Contact forces on a line: energy bounds for AAB, AAC and AABC with masses 1 : 4 : 2

Particles on a continuous line, at zero total momentum, have H = Σpᵢ²/2mᵢ − Σgᵢⱼ δ(xᵢ − xⱼ), with ħ = 1, masses m_A = 1, m_B = 4 and m_C = 2, and couplings g_AA = −1, g_AB = 1, g_AC = 2 and g_BC = −1. Like particles are bosons. Bound the bottom E of the spectrum of AAB, AAC and AABC, and test its stability.

Bounds given as decimals are rounded outwards (lower ones down, upper ones up), and decimal values of ε down. Percentages come from the printed numbers.

Pairs. If the kinetic energy is shared out as Σaᵢⱼpᵢⱼ², with pᵢⱼ conjugate to xᵢ − xⱼ, each attractive pair contributes at least −g²/4a. With μ the reduced mass, the naive a = 1/[2μ(N − 1)], for N particles, drops the pairs' overall motion, and Hall and Post's a = (mᵢ + mⱼ)/(2μΣm) does not. Their optimized version also mixes spectators' momenta into each pᵢⱼ (particles are numbered alphabetically). Percentages are gaps to the best upper bound, relative to its size.
For AAB, the attractive pairs AB get a = 5/16 and E ≥ 2 × (−4/5) = −8/5 (217%), or a = 25/48 and E ≥ 2 × (−12/25) = −24/25 (90%). With p₁₃ = (p₁ − p₃)/2 − (75/188)p₂, the shares can be a = 0.6186, rounded down, and E ≥ −0.8083 (60%).
For AAC, the attractive pairs AC get a = 3/8 and E ≥ 2 × (−8/3) = −16/3 (156%), or a = 9/16 and E ≥ 2 × (−16/9) = −32/9 (71%). With p₁₃ = (p₁ − p₃)/2 − (21/64)p₂, the shares can be a = 0.7281, rounded down, and E ≥ −2.747 (32%).
For AABC, the attractive pairs AB and AC get a = (5/24, 1/4) and E ≥ 2 × (−6/5) + 2 × (−4) = −52/5 (283%), or a = (25/64, 9/32) and E ≥ 2 × (−16/25) + 2 × (−32/9) ≥ −8.392 (209%). With p₁₃ = (p₁ − p₃)/2 − (19/137)p₂ and p₁₄ = (p₁ − p₄)/2 − (6/23)p₂ − (11/115)p₃, the shares can be a = (0.34236, 0.62208), rounded down, and E ≥ −4.676 (72%).

Orderings. Cut space into the orderings of the particles, and split each contact's g into shares y and y′ for the two orderings that meet there. In one ordering, give the particles numbers u that step up by y from left to right. Completing the squares |∂ᵢΨ + 2mᵢuᵢΨ|², with Σmu shifted to 0, absorbs those shares and leaves the energy ε = −2[Σmu² − (Σmu)²/Σm], so E ≥ min ε. One choice is y = g/2. Another is Barta's, 2mᵢuᵢ = −∂ᵢ ln ψ for ψ = exp(−Σκᵢⱼ|xᵢ − xⱼ|) with κ = μg, and then ε is ψ's local energy. Mirror images are counted together.
For AAB, κ = −1/2 (AA) and 4/5 (AB).
ordering | ε for y = g/2 | 2mu from ψ | its ε
AAB | −5/12 | −3/10, −13/10, 8/5 | −1.2100
ABA | −1 | −3/10, 0, 3/10 | −0.0900
Halving is limited by ABA, where u = (0, 1/2, 1) and E ≥ −2[2 − 3²/6] = −1 (98%). Barta's choice is limited by AAB, and gives E ≥ −1.2100 (140%).
For AAC, κ = −1/2 (AA) and 4/3 (AC).
ordering | ε for y = g/2 | 2mu from ψ | its ε
AAC | −11/8 | −5/6, −11/6, 8/3 | −137/36
ACA | −4 | −5/6, 0, 5/6 | −25/36
Halving is limited by ACA, where u = (0, 1, 2) and E ≥ −2[6 − 4²/4] = −4 (92%). Barta's choice is limited by AAC, and gives E ≥ −137/36 (83%).
For AABC, κ = −1/2 (AA), 4/5 (AB), 4/3 (AC) and −4/3 (BC).
ordering | ε for y = g/2 | 2mu from ψ | its ε
AABC | −15/16 | −49/30, −79/30, 44/15, 4/3 | −6.322
AACB | −23/16 | −49/30, −79/30, 4, 4/15 | −8.810
ABAC | −31/4 | −49/30, 4/3, −31/30, 4/3 | −2.535
ABCA | −7/4 | −49/30, 4/3, −4/3, 49/30 | −3.335
ACAB | −13 | −49/30, 4/3, 1/30, 4/15 | −1.788
BAAC | −47/16 | −4/15, −1/30, −31/30, 4/3 | −0.988
Halving is limited by ACAB, where u = (0, 1, 2, 5/2) and E ≥ −2[31 − 14²/8] = −13 (379%). Barta's choice is limited by AACB, and gives E ≥ −8.810 (224%).

Best shares. Maximizing min ε, with y + y′ ≥ g at each contact, is a convex problem, whose solution is rounded here. The last column compares its multipliers with the orderings' probabilities in the best one-term trial state, each rounded so that they add up to 1. For AAB:
ordering | y | ε | probability
AAB | −0.49, 0.61 | −0.5954 | 0.613 / 0.421
ABA | 0.39, 0.39 | −0.6084 | 0.387 / 0.579
So E ≥ −0.6084, and with six decimals in y, E ≥ −0.6004 (19%, 0.05 s).
For AAC:
ordering | y | ε | probability
AAC | −0.5, 1.25 | −2.250 | 0.600 / 0.478
ACA | 0.75, 0.75 | −2.250 | 0.400 / 0.522
So E ≥ −2.250 (8.0%, 0.01 s).
For AABC:
ordering | y | ε | probability
AABC | −0.5, 1.29, −0.35 | −3.135 | 0.097 / 0.057
AACB | −0.5, 1.45, −0.6 | −3.130 | 0.218 / 0.105
ABAC | 0.77, −0.29, 0.96 | −3.130 | 0.142 / 0.151
ABCA | 1.02, −0.5, 1.04 | −3.117 | 0.247 / 0.208
ACAB | 0.76, 0.55, −0.02 | −3.096 | 0.176 / 0.277
BAAC | 0.23, −0.5, 1.24 | −3.113 | 0.120 / 0.202
So E ≥ −3.135, and with six decimals in y, E ≥ −3.119 (15%, 0.03 s).

Upper bounds. The state exp(−Σ c × gap between neighbours) is continuous if each rate c depends only on the two groups that the gap separates, and an ordering then has weight Π1/c, as does its mirror image.
For AAB, ψ has c = 3/10 (A|AB) and 8/5 (B|AA), and the weighted mean of its unrounded ε gives E ≤ −0.3954. Rates (0.51, 1.4) give −0.4897, and a sum of six such terms gives −0.5040 (0.3 s).
For AAC, ψ has c = 5/6 (A|AC) and 8/3 (C|AA), and the weighted mean of its ε gives E ≤ −1.891. Rates (1.1, 2.4) give −2.051, and a sum of six such terms gives −2.084 (0.5 s).
For AABC, ψ has c = 49/30 (A|ABC), 4/15 (B|AAC), 4/3 (C|AAB), 64/15 (AA|BC) and 3/10 (AB|AC), and the weighted mean of its unrounded ε gives E ≤ −1.780. Rates (1.6, 1.2, 2.2, 3.7, 1.4) give −2.589, and a sum of six such terms gives −2.715 (2.8 s).

Result. The same method bounds the fragments, whose energies are the break-up thresholds. For AAB, −0.6004 ≤ E ≤ −0.5040. The thresholds obey E(AB) ≥ −2/5 and E(AA) ≥ 0, so AAB is stable by at least 0.10. For AAC, −2.250 ≤ E ≤ −2.084. The thresholds obey E(AC) ≥ −4/3 and E(AA) ≥ 0, so AAC is stable by at least 0.75. For AABC, −3.119 ≤ E ≤ −2.715. The thresholds obey E(AAC) ≥ −2.250, E(ABC) ≥ −1.797, E(AC) + E(AB) ≥ −1.734 and E(AAB) ≥ −0.601, and the rest are no lower than the last, so AABC is stable by at least 0.46.